A two-dimensional donor in a half disc with a Robin wall: local-energy bounds

In effective atomic units, H = −½∇² − 2/r acts in the 2D continuum region r < 1.5, 0 < φ < π, with ∂ψ/∂r = −½ψ at r = 1.5 and ψ = 0 on the flat part of the boundary. Bound E, the lowest level with the angular factor sin φ, from both sides. Levels are counted within that sector.

Bounds are rounded outwards (lower ones down, upper ones up). Gaps come from the printed numbers.

The angular factor is an eigenfunction of the angular Laplacian with eigenvalue −1. Put r = 1.5x and write the radial function as r f(x). On 0 < x < 1,
  Hf = [−2x f″ − 6f′ − 12f]/(9x).
The boundary condition is f′(1) = −(7/4)f(1). If f > 0 inside, E lies between the extremes of the local energy e = Hf/f (Barta). For e to stay finite, f needs f′(0) = −2f(0) (the cusp).

For f = a₀ + a₁x + a₂x² that means 2a₀ + a₁ = 0 and 7a₀ + 11a₁ + 15a₂ = 0, so f = 1 − 2x + x². It has a multiple zero at an end, and gives no two-sided bound.

Degree 3 allows:
  f = 29 − 58x + 48x² − 15x³,
  f′ = −58 + 96x − 45x²,
  f″ = 96 − 90x,
  9x·Hf = −72x − 126x² + 180x³,
  e = (−8 − 14x + 20x²)/(29 − 58x + 48x² − 15x³).
Expand both polynomials in x^j(1 − x)^(3 − j):
j | numerator | denominator | ratio
0 | −8 | 29 | −0.28
1 | −38 | 29 | −1.31
2 | −32 | 19 | −1.68
3 | −2 | 4 | −0.50
The denominators are positive, so f has no other zero and e is a weighted mean of the ratios. Rows 2 and 0, rounded outwards, prove −1.69 ≤ E ≤ −0.27. Subdivision sharpens that to −1.19 ≤ E ≤ −0.27, with e least near x = 0.71.

Degree 7 does better:
  f = 595 − 1190x + 1217x² − 832x³ + 424x⁴ − 164x⁵ + 44x⁶ − 6x⁷,
  f′ = −1190 + 2434x − 2496x² + 1696x³ − 820x⁴ + 264x⁵ − 42x⁶,
  f″ = 2434 − 4992x + 5088x² − 3280x³ + 1320x⁴ − 252x⁵,
  9x·Hf = −5192x + 10356x² − 10368x³ + 6392x⁴ − 2256x⁵ + 228x⁶ + 72x⁷,
  e = (−5192 + 10356x − 10368x² + 6392x³ − 2256x⁴ + 228x⁵ + 72x⁶)/(5355 − 10710x + 10953x² − 7488x³ + 3816x⁴ − 1476x⁵ + 396x⁶ − 54x⁷).
Expand both polynomials in x^j(1 − x)^(7 − j):
j | numerator | denominator | ratio
0 | −5192 | 5355 | −0.96956
1 | −25988 | 26775 | −0.97061
2 | −57264 | 59148 | −0.96815
3 | −71828 | 74052 | −0.96997
4 | −54968 | 56619 | −0.97084
5 | −25560 | 26379 | −0.96895
6 | −6720 | 6930 | −0.96970
7 | −768 | 792 | −0.96970
Rows 4 and 2, rounded outwards, prove −0.97085 ≤ E ≤ −0.96814. Subdivision sharpens that to −0.96980 ≤ E ≤ −0.96956, with e least near x = 0.10.

The next level in the sector is Δ ≈ 4.36 higher. Polynomials fitted to flatten e about a numerical solution's energy, checked exactly, give:
degree | lower | upper | gap/Δ | seconds
4 | −1.05 | −0.88 | 0.039 | 0.006
6 | −0.9706 | −0.9688 | 4.1e-4 | 0.009
8 | −0.9696866 | −0.9696769 | 2.2e-6 | 0.01
10 | −0.969681796 | −0.969681761 | 8.0e-9 | 0.02

At E ≈ −0.9697 the eigenfunction's series begins 1 − 2x + 2.05x² − 1.40x³ + 0.722x⁴ − 0.298x⁵, and f/595 begins 1 − 2x + 2.05x² − 1.40x³ + 0.713x⁴ − 0.276x⁵. The printed f of degree 7 has ⟨r⟩ ≈ 0.9974, against 0.9974 for the eigenfunction (both uncertified). Its bounds are 5.5e-5 Δ apart, while its mean energy agrees with E to 1e-8 Δ.

The sector's lowest level of H + g/r is concave in g, with slope ⟨1/r⟩. Local-energy bounds put it above −0.8531 at g = 0.1, above −1.0879 at g = −0.1 and below −0.9696 at g = 0. The two chords give 1.165 ≤ ⟨1/r⟩ ≤ 1.183.